Ring puckering of 3-methylenethietane

Let x measure the puckering of the four-membered ring in 3-methylenethietane (SMILES C=C1CSC1), as mass-weighted distance from planarity along a relaxed path, in units of 2.4 √u Å. In cm⁻¹, on the whole line,

H = −2.93 d²/dx² + V, V = −310x² + 244.1x⁴ + 12.3x⁶.

V was fitted to MP2/def2-TZVP energies for |x| ≤ 1.5 (rms error under 0.5 cm⁻¹); the rounded numbers define H. Bound the lowest even and odd levels, E₀ and E₁, and their difference δ. All claims are about this model, not about experiment.

Bounds, including derived ones and any figure marked "at most", are rounded outwards (lower ones down, upper ones up). Widths, ratios and the percentage come from the printed numbers.

V has minima of −95.48 at x = ±0.779, with harmonic quantum 87.09. A tangent to V as a function of x² is an oscillator that lies under it:

V ≈ −96.74 + 2.06574x² + (259.13 + 12.3x²)(x² − 0.611)².

Dropping the last term gives E₀ ≥ −94.3, from −96.74 + √(2.93·2.06574). That falls short of the best upper bound below by 97% of the zero-point energy, 39.97. The tangent at x² = 0.64 gives E₁ ≥ −85.0, from −106.43 + 3√(2.93·17.5622).

Bazley and Fox keep part of what was dropped: R² ≥ RPR for any projector P. For that take

V = −545.9384 + 445.804x² + (278.54 + 12.3x²)(x² − 1.4)².

Its oscillator has states |n⟩ at −545.9384 + 36.1415(2n + 1), and R = x² − 1.4 has ⟨n|R|n⟩ = 0.04054(2n + 1) − 1.4 and ⟨n + 2|R|n⟩ = 0.04054√((n + 1)(n + 2)). The rest of V is 278.54R² + 12.3(xR)². With P on the first N states of a given parity (in the last square, on x times those), only finitely many levels move. For N = 1, R|0⟩ = −1.359|0⟩ + 0.05733|2⟩ and xR|1⟩ = −0.2574|0⟩ − 0.3294|2⟩ + 0.03998|4⟩, so the even block is

[5.80, −20.66, −0.13; −20.66, −362.98, −0.16; −0.13, −0.16, −220.65],

with lowest eigenvalue at least −364.2; the first unmoved even level is −76.10. The smaller of the two bounds E₀, and is still below the tangent bound. Upper ends in the table are Ritz values in the same N + 2 states.

N | E₀ | E₁ | δ | width/final δ | time
1 | [−365, −40] | [−293, −46] | [−253, 319] | 450 | 9 ms
2 | [−222, −52] | [−154, −53] | [−102, 169] | 210 | 8 ms
4 | [−56.15, −55.47] | [−55.10, −54.23] | [0.3, 2.0] | 1.3 | 9 ms
6 | [−55.530, −55.512] | [−54.2543, −54.2498] | [1.257, 1.281] | 0.019 | 9 ms
8 | [−55.51387, −55.51343] | [−54.250318, −54.250243] | [1.26311, 1.26363] | 0.00041 | 10 ms
10 | [−55.5134597, −55.5134521] | [−54.2502534, −54.2502511] | [1.2631987, 1.2632086] | 7.8×10⁻⁶ | 10 ms

The two brackets separate at N = 4. At N = 4 the lower bound on E₀ is off by at most 0.64 and the upper one by at most 0.044. The last row also gives E₂ in [2.060772, 2.060826] and E₃ in [23.505620, 23.505642]. Since E₀ < V(0) = 0, the ground state of 3-methylenethietane dips at planarity; the higher eigenvalues of the last row's matrices show that exactly 2 levels lie below the barrier. The splitting is 37.869 to 37.871 GHz. E₃ − E₂ is 17 times δ. The semiclassical estimate 87.09·exp(−2.879)/√(eπ) = 1.67, with the barrier integral at the harmonic level, is 1.32 times δ.

With the same V and other masses, and R chosen afresh for each:

change | kinetic coefficient | N | E₀ | δ | lower end/1.2631987
D for H throughout | 2.29 | 10 | [−59.5133, −59.5132] | [0.56391, 0.56394] | 0.446
T for H throughout | 1.89 | 12 | [−62.4703, −62.4702] | [0.27913, 0.27914] | 0.221

Gaps and ratios use the printed bounds unless stated. Intermediate decimals and uncertified values are each rounded from full precision. The final bounds are the row N = 10, and the worked block is the row N = 1.